Choosing moments to bound the energy of a C₉H₉ radical with one pentagon in the Hubbard model

The molecule is C₉H₉, with the SMILES [CH2]C=CC=C1C=CC=C1. Its nine carbons, numbered in that order, have one π orbital each, and the nine bonds are 1–2–…–9 and 5–9. The Hamiltonian is H = −t Σ hᵢⱼ + U Σ nᵢ↑nᵢ↓, where hᵢⱼ = Σσ (c†ᵢσ cⱼσ + h.c.) hops along a bond. Here t = 1 and U = 4, so energies are in units of t.

E₀ is the lowest energy of this finite lattice model with nine π electrons. Which of 10 families of constraints raise a lower bound on it most?

Bounds are rounded outwards (lower ones down, upper ones up), and in the table of candidates, shares between 1.5% and 2% are rounded down. Unless stated otherwise, gaps and percentages come from the printed numbers.

The Hückel levels are −2.170, −1.618, −1, −0.618, −0.311, 0.618, 1.481, 1.618 and 2, so nine free electrons leave an open shell, with one in the orbital at −0.311, at a total of −11.12. With the interaction, the best determinant found gives E₀ ≤ −3.8629, and a Lanczos vector of spin 1/2 over 15,876 determinants gives E₀ ≤ −4.9611. Their difference, 1.0982, serves as the correlation energy.

A ground state chosen with total Sᶻ = ½ makes the matrix ⟨A†B⟩ positive semidefinite for A, B in any list of operators, and has ⟨A†(Σnᵢ − 9)⟩ = ⟨A†(Sᶻ − ½)⟩ = 0, so the least ⟨H⟩ under these conditions is a lower bound. The first list has 1, cᵢσ, nᵢ, nᵢ↑nᵢ↓, cᵢ↑cᵢ↓, the spins Sᵢ and their adjoints. Averaging over the symmetry (6↔9, 7↔8) leaves 327 unknown moments, and the bound is −10.9685. No state has the optimal moments found. They make atom 2 empty, single and double with probabilities p₀ = 0.000, p₁ = 1.000 and p₂ = 0.000, for which Cauchy–Schwarz limits √(⟨h₁₂⟩² + ⟨h₂₃⟩²) to √(8p₁)(√p₀ + √p₂) = 0.00, yet they have √(1.656² + 1.058²) = 1.97.

At atom 5 the equations of motion are
  [c₅↑, H] = −c₄↑ − c₆↑ − c₉↑ + 4n₅↓c₅↑,
  [n₅↓c₅↑, H] = 4n₅↓c₅↑ − (n₅↓c₄↑ − S⁻₅c₄↓ + c†₄↓c₅↑c₅↓) − (n₅↓c₆↑ − S⁻₅c₆↓ + c†₆↓c₅↑c₅↓) − (n₅↓c₉↑ − S⁻₅c₉↓ + c†₉↓c₅↑c₅↓).
They suggest some of these 10 candidates, each taken together with adjoints, spin-rotated images and i ↔ j:
- Hubbard operators: nᵢ↓cᵢ↑ on the 9 atoms
- bond hops: c†ᵢσ cⱼσ′ on the 9 bonds
- spin-dressed electrons: Sᶻᵢcⱼ↑ + S⁻ᵢcⱼ↓ on the 9 bonds
- charge-dressed electrons: nᵢcⱼ↑ on the 9 bonds
- pair-dressed holes: c†ⱼ↓cᵢ↑cᵢ↓ on the 9 bonds
- electron triples: cᵢ↑cᵢ↓cⱼ↑ on the 9 bonds
- assisted hops: Σσ (nᵢ,−σ − ½)c†ᵢσ cⱼσ on the 9 bonds
- distant spin dressings: Sᶻᵢcₖ↑ + S⁻ᵢcₖ↓ on the 10 pairs i, k two bonds apart
- two-site density matrices: ρ ⪰ 0 on the 9 bonds
- three-site density matrices: ρ ⪰ 0 on the 10 connected triples

Each round tries every candidate left. The table gives the share of the remaining gap that it closes, and the best is kept. A row ends when its family is kept. We stop after five rounds. Figures for sets whose bounds aren't printed use unrounded values.

candidate | round 1 | round 2 | round 3 | round 4 | round 5
Hubbard operators | 85%
bond hops | 82% | 5% | 10% | 1.7% | 4%
spin-dressed electrons | <0.1% | 53%
charge-dressed electrons | 62% | 15% | 4% | 5% | 10%
pair-dressed holes | 52% | 7% | 3% | 4% | 15%
electron triples | 0% | 0% | 0% | 0% | 0.2%
assisted hops | 51% | 0% | 0.2% | 0.2% | 0.1%
distant spin dressings | 0% | 27% | 41%
two-site density matrices | 44% | 1% | 1% | 0.1% | 0%
three-site density matrices | 80% | 30% | 20% | 7%

round | added | moments | largest block | seconds for the kept set | E₀ ≥ | gap/correlation energy
1 | Hubbard operators | 467 | 20 | 0.3 | −5.8683 | 83%
2 | spin-dressed electrons | 946 | 27 | 0.9 | −5.3851 | 39%
3 | distant spin dressings | 1789 | 40 | 5.1 | −5.2099 | 23%
4 | three-site density matrices | 2619 | 40 | 19 | −5.1935 | 21%
5 | pair-dressed holes | 3403 | 53 | 26 | −5.1590 | 18%

The spin-dressed electrons work together with the Hubbard operators: they raise the bound by under 0.001 in round 1, but by 0.4832 in round 2. Once the Hubbard operators are in, the gain from bond hops falls from 4.920 to 0.045. Leaving one family out of the final set multiplies its gap by 2.5 (Hubbard operators), 1.89 (spin-dressed electrons), 1.51 (distant spin dressings), 1.20 (three-site density matrices) and 1.17 (pair-dressed holes).

Here are some uncertified moments of the optima found, beside the symmetry-averaged trial state's. Spin correlations are left out where the energy needn't fix them yet.

moment | round 1 | round 2 | round 5 | trial state
⟨n₁⟩ | 0.996 | 0.998 | 1.000 | 0.998
⟨n₂⟩ | 0.992 | 0.996 | 0.999 | 0.997
⟨n₃⟩ | 0.995 | 0.996 | 0.998 | 0.993
⟨n₄⟩ | 0.995 | 0.993 | 0.992 | 0.984
⟨n₅⟩ | 1.006 | 1.004 | 0.997 | 0.983
⟨n₁↑n₁↓⟩ | 0.053 | 0.062 | 0.065 | 0.067
⟨n₂↑n₂↓⟩ | 0.096 | 0.097 | 0.099 | 0.099
⟨n₃↑n₃↓⟩ | 0.087 | 0.092 | 0.096 | 0.091
⟨n₄↑n₄↓⟩ | 0.082 | 0.092 | 0.097 | 0.098
⟨n₅↑n₅↓⟩ | 0.115 | 0.116 | 0.112 | 0.103
⟨h₁₂⟩ | 1.153 | 1.167 | 1.169 | 1.203
⟨h₂₃⟩ | 1.005 | 0.917 | 0.871 | 0.840
⟨h₃₄⟩ | 1.032 | 1.060 | 1.069 | 0.992
⟨h₄₅⟩ | 0.927 | 0.928 | 0.946 | 1.009
⟨h₅₆⟩ | 0.904 | 0.837 | 0.782 | 0.648
⟨S₁·S₂⟩ | – | −0.472 | −0.463 | −0.482
⟨S₂·S₃⟩ | – | −0.328 | −0.267 | −0.246
⟨S₃·S₄⟩ | – | −0.400 | −0.378 | −0.327
⟨S₄·S₅⟩ | – | −0.320 | −0.290 | −0.322

The mean occupations per one-electron orbital, each rounded on its own, are:

level | round 1 | round 2 | round 5 | trial state
−2.170 | 1.911 | 1.874 | 1.842 | 1.833
−1.618 | 1.834 | 1.807 | 1.800 | 1.783
−1.000 | 1.663 | 1.683 | 1.678 | 1.613
−0.618 | 1.425 | 1.419 | 1.456 | 1.666
−0.311 | 1.220 | 1.219 | 1.176 | 1.022
0.618 | 0.518 | 0.425 | 0.421 | 0.423
1.481 | 0.180 | 0.211 | 0.226 | 0.247
1.618 | 0.149 | 0.207 | 0.227 | 0.230
2.000 | 0.100 | 0.154 | 0.174 | 0.184

With the multipliers checked in interval arithmetic, the families kept give −5.1590 ≤ E₀ ≤ −4.9611. For other values of U, here is the bracket with the first list and Hubbard operators, and the share of it that one more family closes.

U | 1 | 2 | 8 | 16
E₀ ≤ | −9.048 | −7.325 | −2.823 | −1.469
E₀ ≥ | −9.222 | −7.832 | −3.704 | −2.030
bond hops | 5% | 7% | 2% | 2%
spin-dressed electrons | 57% | 56% | 55% | 59%
charge-dressed electrons | 25% | 18% | 12% | 8%
pair-dressed holes | 19% | 11% | 5% | 3%
electron triples | 0% | 0% | 0% | 0%
assisted hops | 0% | 0% | 0% | 0%
distant spin dressings | 47% | 39% | 17% | 8%
two-site density matrices | 2% | 1% | 1% | 1%
three-site density matrices | 32% | 30% | 38% | 48%